Cutting planes from counting electrons and coupling spins: 8 electrons in 7 orbitals of the formamidinium ion with its N1–C–N3–H7 dihedral at 130°

The formamidinium ion (CH₅N₂⁺, SMILES NC=[NH2+], with its heavy atoms numbered from the left), turned about its C–N3 bond so that the dihedral N1–C–N3–H7 is 130° (from 180°). Bond lengths in Å: N1–C, C–N3 1.30; N1–H5 1.01. We keep 8 electrons in 7 localized RHF/cc-pVDZ orbitals, and freeze the other 16. Filled in the mean field: 1 = σ(C–N3), 2 = σ(N1–H5), 3 = π(N1–C), 4 = p(N3). Empty: 5 = π*(N1–C), 6 = σ*(N1–H5), 7 = σ*(C–N3).

H = Σ h_pq E_pq + ½ Σ (pq|rs)(E_pq E_rs − δ_qr E_ps), where E_pq = a_p†a_q + b_p†b_q, and a and b annihilate up and down electrons. Our bounds are for this finite model, defined by these rounded integrals, with h_pq = h_qp, (pq|rs) = (qp|rs) = (rs|pq) and all others zero. Repulsion integrals under 10 were replaced by their mean field. All energies are in millihartree.
h11 = −4310, h22 = −3743, h33 = −3456, h44 = −3302, h55 = −3148, h66 = −2575, h77 = −2979, h12 = 41, h13 = −3, h14 = 25, h16 = −34, h17 = 64, h23 = −1, h24 = −10, h26 = −401, h27 = 5, h34 = −56, h35 = −43, h45 = 27, h46 = 19, h57 = 7, h67 = 42
(11|11) = 828, (11|22) = 237, (11|33) = 323, (11|44) = 578, (11|55) = 489, (11|66) = 223, (11|77) = 732, (22|22) = 788, (22|33) = 515, (22|44) = 200, (22|55) = 359, (22|66) = 681, (22|77) = 256, (33|33) = 566, (33|44) = 259, (33|55) = 440, (33|66) = 458, (33|77) = 339, (44|44) = 603, (44|55) = 380, (44|66) = 189, (44|77) = 548, (55|55) = 524, (55|66) = 325, (55|77) = 503, (66|66) = 667, (66|77) = 238, (77|77) = 709
(14|14) = 62, (15|15) = 23, (17|17) = 165, (23|23) = 39, (25|25) = 15, (26|26) = 163, (35|35) = 105, (36|36) = 18, (45|45) = 52, (47|47) = 29, (57|57) = 35
(11|16) = 24, (11|17) = −45, (11|26) = 36, (11|27) = −21, (11|34) = 18, (11|35) = −88, (11|45) = 23, (11|46) = −12, (11|67) = −16, (22|16) = −11, (22|17) = 34, (22|26) = 63, (22|27) = 40, (22|34) = −18, (22|35) = 125, (22|45) = −40, (22|46) = 10, (22|67) = 22, (33|14) = −11, (33|17) = 51, (33|26) = 117, (33|27) = 14, (33|35) = 90, (33|45) = −49, (33|67) = 15, (44|16) = 16, (44|17) = −107, (44|26) = 27, (44|27) = −15, (44|35) = −54, (44|45) = 84, (44|46) = −15, (44|67) = −15, (55|17) = 65, (55|26) = 70, (55|34) = 18, (55|35) = −44, (55|45) = −44, (66|16) = −12, (66|17) = 29, (66|27) = 31, (66|34) = −15, (66|35) = 106, (66|45) = −34, (66|46) = 10, (66|67) = 17, (77|16) = 19, (77|17) = −28, (77|26) = 39, (77|27) = −19, (77|34) = 17, (77|35) = −88, (77|45) = 18, (77|46) = −11, (77|67) = −14
(13|57) = −11, (14|47) = −25, (14|57) = −29, (15|47) = −16, (15|57) = 20, (17|34) = 16, (17|35) = −20, (17|45) = −70, (23|25) = 23, (23|36) = 21, (23|56) = 15, (25|36) = 13, (25|56) = 10, (26|35) = 45, (26|67) = 13, (27|35) = 15, (34|35) = −21, (34|45) = −10, (35|67) = 10, (36|56) = 11, (37|57) = −13

How far can a lower bound on the energy E of the lowest singlet be raised by linear inequalities that can be derived by hand, with no new matrix conditions? The variational 2-RDM (two-electron reduced density matrix) lower bound, or bootstrap, is a semidefinite program. Its unknowns are the one- and two-body moments (expectation values), and it minimizes ⟨H⟩ under conditions that the true state meets. The moments that it finds, the minimizer, need not be those of any state. They can be taken real, and averaged over spin rotations. We start with the sum rules ⟨N⟩ = 8, ⟨E_pq N⟩ = 8⟨E_pq⟩ and ⟨S²⟩ = 0, and with ⟨O†O⟩ ≥ 0 for every O that removes two electrons (the P condition), adds two (Q) or moves one (G). At each step we try several further conditions, and keep the cheapest that gains at least three quarters as much as the best.

For orbital 1, say, α1 = a1†a1, β1 = b1†b1, α1′ = 1 − α1, n1 = E11, m1 = 2 − n1, S1 is its spin, and z1, s1 and d1 project on zero, single and double occupation. A configuration lists the number of electrons in each orbital. The upper bound comes from a trial state, here the lowest singlet eigenvector, at −18642.536. Its main configurations, with their weights rounded down, are 2222000 96.5%, 2202200 1.0%, 2022020 0.66%, 1221101 0.44%, 0222002 0.34%, 2220200 0.26%. Numbers are computed in floating point unless they are called proved. Proved bounds are rounded outwards. Unproved energies and gains can be off by 1 in their last digit, as we round them so that they add up. Working uses the printed numbers, an expectation value given without working uses the unrounded moments, and a 0 may be a small number rounded.

Step 1. P, Q and G give −18648.038, which leaves a gap of 5.502. We show a few of the moments, rounded, in units of 10⁻⁴. We mostly pick ones that differ a lot from the trial state's, or that a test below depends on.
moment | meaning | trial state | minimizer
d6 | σ*(N1–H5) doubly occupied | 69 | 82
m2n6 | holes in σ(N1–H5) times electrons in σ*(N1–H5) | 295 | 334
m3n6 | holes in π(N1–C) times electrons in σ*(N1–H5) | 31 | 168
n5n6 | electrons in π*(N1–C) times electrons in σ*(N1–H5) | 29 | 256
n6n7 | electrons in σ*(N1–H5) times electrons in σ*(C–N3) | 2 | 158
S5·S6 | spin correlation of π*(N1–C) and σ*(N1–H5) | −11 | −38
E72E53 | electrons from σ(N1–H5) to σ*(C–N3) and from π(N1–C) to π*(N1–C) | −238 | −1033
Against the trial state, the minimizer changes the terms of H that move no electrons by +6.72. Among the others, it saves most on moving two electrons from σ(N1–H5) and π(N1–C) to π*(N1–C) and σ*(C–N3) (−2.38), then a pair from σ(C–N3) to σ*(C–N3) (−2.00), then a pair from π(N1–C) to π*(N1–C) (−1.81).
With K = n5 + n6 + n7 electrons excited, ⟨K(K − 1)⟩/⟨K⟩ would be 1 for double excitations alone. It is 0.99 in the trial state and 2.00 in the minimizer, whose excitations come in larger bunches.

To find the numbered tests, we scan thousands of simple inequalities at the minimizer, and pick a few that it breaks, favouring short ones with a large estimated gain. For contrast, we sometimes add one that it meets.

(1) W = S5·S6 − S3·S6 vanishes unless σ*(N1–H5) has an unpaired electron. If only orbital 5 has one too, W ≥ −¾, and if only 3 has, W ≥ −¼. If both have, W is 0 in the quartet and ±½√3 in the doublets. So, rounding down, W ≥ −⅞ s6.
⟨⅞ s6 + S5·S6 − S3·S6⟩ = ⅞(34) + (−38) − 23 ≈ −31, which is impossible. The trial state gives 3.9.

(2) The spin of σ*(N1–H5) can't pair fully with σ(N1–H5) and π*(N1–C) at once. They have spin j ≤ 1, and its product with a spin ½ is at least −(j + 1)/2. So S6·(S2 + S5) ≥ −s6.
⟨s6 + S2·S6 + S5·S6⟩ = 34 + (−11) + (−38) = −15, which is impossible. The trial state gives 0.5.

(3) X = α2′ + β2′ + β3′ − α6 − β6 takes integer values, so X(X − 1) ≥ 0.
⟨½X(X − 1)⟩ = ⟨α6 + β6 + α2′β2′ + α2′β3′ + β2′β3′ − α2′α6 − β2′α6 − α2′β6 − β2′β6 − β3′α6 − β3′β6 + α6β6⟩ = 99 + 99 + 79 + 19 + 10 − 87 − 80 − 80 − 87 − 49 − 34 + 82 = −29, which is impossible. The trial state gives 2.4.

(4) Let T = S2 + S5 + S6, the spin of σ(N1–H5), π*(N1–C) and σ*(N1–H5), and X = s5 − s2 − s6. If just 5 is singly occupied, X = 1 and a spin is left over, so T² ≥ ¾. Otherwise X ≤ 0. So T² ≥ ¾X.
⟨T² − ¾X⟩ = ⟨(3/2) s2 + (3/2) s6 + 2 S2·S5 + 2 S2·S6 + 2 S5·S6⟩ = (3/2)(17) + (3/2)(34) + 2(14) + 2(−11) + 2(−38) = 6.5, so it holds. The trial state gives 38.

A condition's cost is its number of Lagrange multipliers: one for an equation or inequality, and r(r + 1)/2 for each spin block with r rows, which makes 3724 for P, Q and G. Its gain is the rise in the bound when we add it and solve again.
condition | cost | gain
(1) alone | 1 | 0.224
(2) alone | 1 | 0.099
(3) alone | 1 | 0.639
(1), (2) and (3) | 3 | 0.715
(2) for every choice of orbitals | 105 | 0.200
(3) for every choice of orbitals | 105 | 0.901
(4) for every choice of orbitals | 105 | 0.000
(1) for every choice of orbitals | 210 | 0.361
We keep (1), (2) and (3), and the gap falls to 4.787.

Step 2.
moment | meaning | trial state | minimizer
d7 | σ*(C–N3) doubly occupied | 38 | 48
m1m3 | holes in σ(C–N3) times holes in π(N1–C) | 5 | 98
n5n6 | electrons in π*(N1–C) times electrons in σ*(N1–H5) | 29 | 222
S4·S7 | spin correlation of p(N3) and σ*(C–N3) | 9 | 16
E72E53 | electrons from σ(N1–H5) to σ*(C–N3) and from π(N1–C) to π*(N1–C) | −238 | −1013
⟨K(K − 1)⟩/⟨K⟩ is 1.95, against 0.99 in the trial state.

(5) The spin of p(N3) can couple to σ*(C–N3) only while that holds one electron, and S4·S7 is −¾ in a singlet and ¼ in a triplet. So S4·S7 ≤ ¼ s7.
⟨¼ s7 − S4·S7⟩ = ¼(39) − 16 = −6.25, which is impossible. The trial state gives 3.5. Mixing in 6.25/9.75 ≈ 64% of the trial state would repair it, so alone it can close at most that much of the gap.

(6) W = S1·S7 − S4·S7 vanishes unless σ*(C–N3) has an unpaired electron. If only orbital 1 has one too, W ≥ −¾, and if only 4 has, W ≥ −¼. If both have, W is 0 in the quartet and ±½√3 in the doublets. So, rounding down, W ≥ −⅞ s7.
⟨⅞ s7 + S1·S7 − S4·S7⟩ = ⅞(39) + (−32) − 16 ≈ −13.9, which is impossible. The trial state gives 2.7. So alone it can close at most 13.9/16.6 ≈ 84% of the gap.

(7) X = α3′ + α7 − α1′ takes integer values, so X(X − 1) ≥ 0.
⟨½X(X − 1)⟩ = ⟨α1′ − α1′α3′ − α1′α7 + α3′α7⟩ = 70 − 27 − 66 + 12 = −11, which is impossible. The trial state gives 3.1. So alone it can close at most 11/14.1 ≈ 78% of the gap.

condition | cost | gain
(5) alone | 1 | 0.064
(6) alone | 1 | 0.144
(7) alone | 1 | 0.177
(5), (6) and (7) | 3 | 0.249
(5) for every choice of orbitals | 42 | 0.149
(7) for every choice of orbitals | 105 | 0.188
(4) for every choice of orbitals | 105 | 0.000
(6) for every choice of orbitals | 210 | 0.229
We keep (5), (6) and (7), and the gap falls to 4.538.

Step 3.
moment | meaning | trial state | minimizer
z2 | σ(N1–H5) empty | 68 | 79
m4n7 | holes in p(N3) times electrons in σ*(C–N3) | 58 | 100
n5n6 | electrons in π*(N1–C) times electrons in σ*(N1–H5) | 29 | 216
S2·S5 | spin correlation of σ(N1–H5) and π*(N1–C) | 6 | 16
E72E53 | electrons from σ(N1–H5) to σ*(C–N3) and from π(N1–C) to π*(N1–C) | −238 | −1024
⟨K(K − 1)⟩/⟨K⟩ is 1.96, against 0.99 in the trial state.

(8) X = α1′ + α4′ − α7 takes integer values, so X(X − 1) ≥ 0.
⟨½X(X − 1)⟩ = ⟨α7 + α1′α4′ − α1′α7 − α4′α7⟩ = 70 + 9 − 67 − 22 = −10, which is impossible. The trial state gives 0.9.

(9) The spin of σ(N1–H5) can't pair fully with π(N1–C) and σ*(N1–H5) at once. They have spin j ≤ 1. So S2·(S3 + S6) ≥ −s2.
⟨s2 + S2·S3 + S2·S6⟩ = 17 + (−14) + (−10) = −7, which is impossible. The trial state gives 2.1. So alone it can close at most 7/9.1 ≈ 77% of the gap.

(10) The spin of π*(N1–C) can couple to σ(N1–H5) only while that holds one electron. So S2·S5 ≤ ¼ s2.
⟨¼ s2 − S2·S5⟩ = ¼(17) − 16 = −11.75, which is impossible. The trial state gives 0.8.

condition | cost | gain
(8) alone | 1 | 0.292
(9) alone | 1 | 0.036
(10) alone | 1 | 0.036
(8) for every choice of orbitals | 35 | 0.299
(10) for every choice of orbitals | 42 | 0.049
(9) for every choice of orbitals | 105 | 0.052
(4) for every choice of orbitals | 105 | 0.000
We keep (8) alone, and the gap falls to 4.246.

Step 4.
moment | meaning | trial state | minimizer
z2 | σ(N1–H5) empty | 68 | 79
m4n6 | holes in p(N3) times electrons in σ*(N1–H5) | 3 | 150
n5n6 | electrons in π*(N1–C) times electrons in σ*(N1–H5) | 29 | 222
S2·S7 | spin correlation of σ(N1–H5) and σ*(C–N3) | −1 | −8
E72E53 | electrons from σ(N1–H5) to σ*(C–N3) and from π(N1–C) to π*(N1–C) | −238 | −1031
Against the trial state, the minimizer changes the terms of H that move no electrons by +6.70. Among the others, it saves most on moving two electrons from σ(N1–H5) and π(N1–C) to π*(N1–C) and σ*(C–N3) (−2.38), then a pair from σ(N1–H5) to σ*(N1–H5) (−1.44), then a pair from σ(C–N3) to σ*(C–N3) (−1.23).
⟨K(K − 1)⟩/⟨K⟩ is 1.92, against 0.99 in the trial state.

(11) The spin of σ(N1–H5) can't pair fully with π(N1–C), σ*(N1–H5) and σ*(C–N3) at once. They have spin j ≤ 3/2. So S2·(S3 + S6 + S7) ≥ −(5/4) s2.
⟨(5/4) s2 + S2·S3 + S2·S6 + S2·S7⟩ = (5/4)(16) + (−10) + (−10) + (−8) = −8, which is impossible. The trial state gives 7.1. So alone it can close at most 8/15.1 ≈ 53% of the gap.

(12) X = α2′ + α5 − β6 takes integer values, so X(X − 1) ≥ 0.
⟨½X(X − 1)⟩ = ⟨β6 + α2′α5 − α2′β6 − α5β6⟩ = 101 + 34 − 80 − 63 = −8, which is impossible. The trial state gives 6.1. So alone it can close at most 8/14.1 ≈ 57% of the gap.

condition | cost | gain
(11) alone | 1 | 0.015
(12) alone | 1 | 0.038
(11) and (12) | 2 | 0.043
(10) for every choice of orbitals | 42 | 0.083
(9) for every choice of orbitals | 105 | 0.016
(12) for every choice of orbitals | 210 | 0.038
We keep (10) for every choice of orbitals, and the gap falls to 4.163.

Step 5. The unit is now 10⁻⁵.
moment | meaning | trial state | minimizer
z1 | σ(C–N3) empty | 363 | 451
m2n6 | holes in σ(N1–H5) times electrons in σ*(N1–H5) | 2948 | 3318
n5n6 | electrons in π*(N1–C) times electrons in σ*(N1–H5) | 292 | 1860
n6n7 | electrons in σ*(N1–H5) times electrons in σ*(C–N3) | 21 | 1428
E72E53 | electrons from σ(N1–H5) to σ*(C–N3) and from π(N1–C) to π*(N1–C) | −2377 | −10496
⟨K(K − 1)⟩/⟨K⟩ is 1.82, against 0.99 in the trial state.

(13) X = α2′ + β5 − α6 takes integer values, so X(X − 1) ≥ 0.
⟨½X(X − 1)⟩ = ⟨α6 + α2′β5 − α2′α6 − β5α6⟩ = 996 + 318 − 864 − 513 = −63, which is impossible. The trial state gives 18.3. So alone it can close at most 63/81.3 ≈ 77% of the gap.

(14) W = S1·S7 − S1·S5 vanishes unless σ(C–N3) has an unpaired electron. If only orbital 7 has one too, W ≥ −¾, and if only 5 has, W ≥ −¼. If both have, W is 0 in the quartet and ±½√3 in the doublets. So, rounding down, W ≥ −⅞ s1.
⟨⅞ s1 + S1·S7 − S1·S5⟩ = ⅞(437) + (−328) − 109 ≈ −55, which is impossible. The trial state gives 11.3. So alone it can close at most 55/66.3 ≈ 83% of the gap.

A triangle inequality says that the probabilities of an occupation pattern on three spin orbitals and of its opposite have a nonnegative sum.
condition | cost | gain
(13) alone | 1 | 0.055
(14) alone | 1 | 0.017
(12) alone | 1 | 0.007
(11) and (12) | 2 | 0.010
(13) for every choice of orbitals | 105 | 0.064
(14) for every choice of orbitals | 210 | 0.017
all triangle inequalities | 728 | 0.090
We keep all triangle inequalities, and the gap falls to 4.073.

Erdahl's T1 condition is ⟨O†O + OO†⟩ ≥ 0 for any sum O of products of three annihilators. The three-body terms cancel. T2 is like T1, but for products of a creator followed by two annihilators. T2′ extends T2 by letting each of its two squares add its own single annihilators, on any of the same orbitals, to O.
These five additions cost 777, and close 26% of the gap. Leaving out each addition in turn would lose 0.012, 0.022, 0.000, 0.063 and 0.090. So (8) could now be dropped. For comparison, P, Q and G would leave 1.052 with all of T1 at a cost of 6958, or 0.079 with all of T2′ at a cost of 74781. On top of all of T2′, our inequalities would add next to nothing.

For the conditions that we kept, the Lagrange multipliers write H as a constant plus terms with nonnegative expectation values (a sum-of-squares certificate, too long to print). Rounding them and the trial state, checking in exact arithmetic and rounding the result outwards proves −18646.610 ≤ E ≤ −18642.536.
Evaluating the certificate in the trial state shows where the remaining gap is, rounded so as to add up: 0.095 in P, 0.978 in Q, 2.693 in G, 0.029 in (1), (2) and (3), 0.049 in (5), (6) and (7), 0.029 in (8), 0.011 in (10) for every choice of orbitals and 0.189 in all triangle inequalities.